Two protons and four neutrons in the 0f7/2 shell with pairing and a quadrupole force: bounds on the lowest T = 1 level

Two protons and four neutrons occupy one j = 7/2 orbit, a finite basis of 16 states, as in the simplest model of ⁴⁶Ti on a ⁴⁰Ca core. In MeV,
H = −5 n₀ − 0.81 n₁ − 0.47 n₂ − 0.05 n₃ + 0.33 n₄ + 0.52 n₅ + 0.33 n₆ − 0.47 n₇,
where n_J counts the pairs of angular momentum J = 0, …, 7 (isospin 1 for even J, 0 for odd). The pair energies are those of a quadrupole–quadrupole attraction, rounded, with a further 4 MeV of attraction for J = 0. Bound E, the lowest of the 124 levels with isospin T = 1 and any total spin I.

Bounds are rounded outwards (lower ones down, upper ones up), and the certificate's collected terms down. Gaps and percentages come from the printed numbers.

⟨H⟩ depends only on the mean n_J ≥ 0, so minimizing it under any conditions that every state obeys bounds E from below. There are 6·5/2 = 15 pairs, so E ≥ 15·(−5) = −75. Written as a sum over pairs, T² fixes Y = n₀ + n₂ + n₄ + n₆ at T(T + 1)/2 + 3·6·4/8 = 10. These sum rules give −54.05, at n₀ = 10 and n₁ = 5.

The square of the rank-k multipole operator (k = 1, …, 7) can't be negative. Recoupled into pairs, it is G_k = 6 + 2 Σ R_k(J) n_J ≥ 0, with R_k(J) = −8(−1)^J{7/2 7/2 J; 7/2 7/2 k} (a 6j symbol). The isovector one (k ≥ 1) is G′_k = 18 + 2 (Σ_(J even) − 3 Σ_(J odd)) R_k(J) n_J ≥ 0. The SO(5) quasi-spin Casimir gives n₀ = [(6 − v)(16 − v)/4 + t(t + 1) − 2]/8 at seniority v and reduced isospin t. State counting allows (v, t) = (0, 0), (2, 1), (4, 2), (4, 1), (4, 0) and (6, 1), with n₀ = 11/4, 7/4, 5/4, 3/4, 1/2 and 0, so n₀ ≤ 11/4.

Of these 15 inequalities the minimum violates seven. Each step imposes the violated one that raises the bound most. Only the closest runners-up are named, and bounds come from the unrounded minima.
1. Imposing n₀ ≤ 11/4 gives E ≥ −21.21, at n₀ = 11/4, n₁ = 5 and n₂ = 29/4. In its place, G₃ (which was −20) would give −31.76, G₅ (which was −14) would give −32.54 and G₇ (which was −6.2) would give −37.43.
2. G₁ = 6 − (126 n₀ + 118 n₁ + 102 n₂ + 78 n₃ + 46 n₄ + 6 n₅ − 42 n₆ − 98 n₇)/63 is −20.6 there. Imposing G₁ ≥ 0 gives E ≥ −18.30, at n₀ = 11/4, n₂ = 413/72, n₆ = 109/72 and n₇ = 5. In its place, G₃ (which was −6.4) would give −19.91 and G′₇ (which was −18) would give −19.93.
3. G₇ = 6 − (12870 n₀ − 10010 n₁ + 6006 n₂ − 2730 n₃ + 910 n₄ − 210 n₅ + 30 n₆ − 2 n₇)/6435 is −4.86 there. Imposing G₇ ≥ 0 gives E ≥ −16.88, at n₀ = 11/4, n₁ ≈ 1.65, n₂ ≈ 3.26, n₆ ≈ 3.99 and n₇ ≈ 3.35. In its place, G′₁ (which was −19) would give −17.10.
4. G₃ = 6 − (462 n₀ + 286 n₁ + 22 n₂ − 186 n₃ − 202 n₄ + 6 n₅ + 238 n₆ − 98 n₇)/231 is −4.54 there. Imposing G₃ ≥ 0 gives E ≥ −15.96, at n₀ = 11/4, n₁ ≈ 1.28, n₂ = 145/64, n₄ = 163/64, n₆ = 39/16 and n₇ ≈ 3.72.
5. G′₁ = 18 − (126 n₀ − 354 n₁ + 102 n₂ − 234 n₃ + 46 n₄ − 18 n₅ − 42 n₆ + 294 n₇)/63 is −1.6 there. Imposing G′₁ ≥ 0 gives E ≥ −15.73, at n₀ = 11/4, n₁ ≈ 1.394, n₂ ≈ 1.924, n₄ ≈ 2.817, n₆ ≈ 2.509 and n₇ ≈ 3.606.
6. G₅ = 6 − (6006 n₀ + 286 n₁ − 3146 n₂ + 78 n₃ + 2678 n₄ − 2178 n₅ + 742 n₆ − 98 n₇)/3003 is −0.63 there. Imposing G₅ ≥ 0 gives E ≥ −15.71, at n₀ = 11/4, n₁ = 9/8, n₂ ≈ 2.19, n₃ = 29/88, n₄ ≈ 2.39, n₆ ≈ 2.68 and n₇ = 39/11.
Now all 15 hold. For a certificate, subtract the conditions with rounded multipliers, collect terms, and give all 15 pairs the lowest coefficient:
H ≥ H − 3.47 (11/4 − n₀) − 0.375 G₁ − 0.401 G₃ − 0.157 G′₁ − 0.0317 G₅ − 0.887 (Y − 10)
≥ −8.3447 − 0.4876 n₀ − 0.4904 n₁ − 0.4907 n₂ − 0.4910 n₃ − 0.4910 n₄ + 0.4982 n₅ − 0.4907 n₆ − 0.4919 n₇
≥ −8.3447 − 15·0.4919 ≥ −15.73. The unrounded certificate, which isn't printed, proves the stronger −15.71.
Leaving out one group at a time, the linear program falls to −19.02 without the odd-rank G_k and to −15.96 without the G′_k, and can spare seniority or the even-rank G_k.

Trial states in this sector bound E from above. The one of seniority 0, with n_J ≈ 2.75, 0.42, 1.34, 0.97, 2.42, 1.53, 3.49, 2.08, gives E ≤ −13.00. The best T = 1 vector in 166 determinants (20 ms), with n_J ≈ 2.68, 0.56, 1.64, 0.94, 2.32, 1.07, 3.37, 2.42, gives E ≤ −13.35. The best vector's excess of 2.38 MeV over −15.73 comes from the certificate's terms (multiplier times value in the unrounded state), led by 0.9901·1.07 for n₅ (45%), 0.157·6.21 for G′₁ (41%) and 3.47·0.0734 for (11/4 − n₀) (11%).

For O of the form a†a†a† (T1) or a†a†a (T2), the three-body terms of O†O + OO† ≥ 0 cancel, which leaves 37 matrix conditions on the n_J, of size ≤ 8. Step 6 violates twelve, above all T2 at rank 9/2 and isospin 1/2. That one implies −64 n₀ + 165 n₁ − 18 n₂ + 131 n₃ − 2 n₄ + 79 n₅ + 30 n₆ − 57 n₇ ≥ 0, where step 6 has −113, and this cut alone gives −14.94. With all 37, a minimum (uncertified) has n_J ≈ 2.65, 0.63, 1.73, 0.89, 2.30, 0.95, 3.32, 2.54.
conditions | E ≥ | gap | time
sum rules | −54.05 | 319% | <1 ms
linear program | −15.71 | 19% | 2 ms
+ T1 | −15.71 | 19% | 30 ms
+ T2 | −13.49 | 1.1% | 70 ms
Gaps to the upper bound are shares of the 12.75 MeV of binding below −0.60, the mean energy of all T = 1 states. So −13.49 ≤ E ≤ −13.35 MeV, with the lower bound from the T2 row, whose own certificate isn't printed.

Adding ⟨H⟩ ≤ −13.35 and extremizing each n_J encloses its mean in the true lowest state.
J | linear program | + T1, T2
0 | 2.09 to 2.75 | 2.52 to 2.73
1 | 0.00 to 1.75 | 0.47 to 0.80
2 | 1.45 to 3.64 | 1.50 to 2.02
3 | 0.00 to 2.76 | 0.61 to 1.20
4 | 1.00 to 3.45 | 2.11 to 2.50
5 | 0.00 to 1.81 | 0.63 to 1.28
6 | 2.18 to 4.58 | 3.17 to 3.49
7 | 2.02 to 3.80 | 2.30 to 2.74
An average state of this isospin has n₀ = 5/14, so the lowest one has at least 7.0 times as many J = 0 pairs.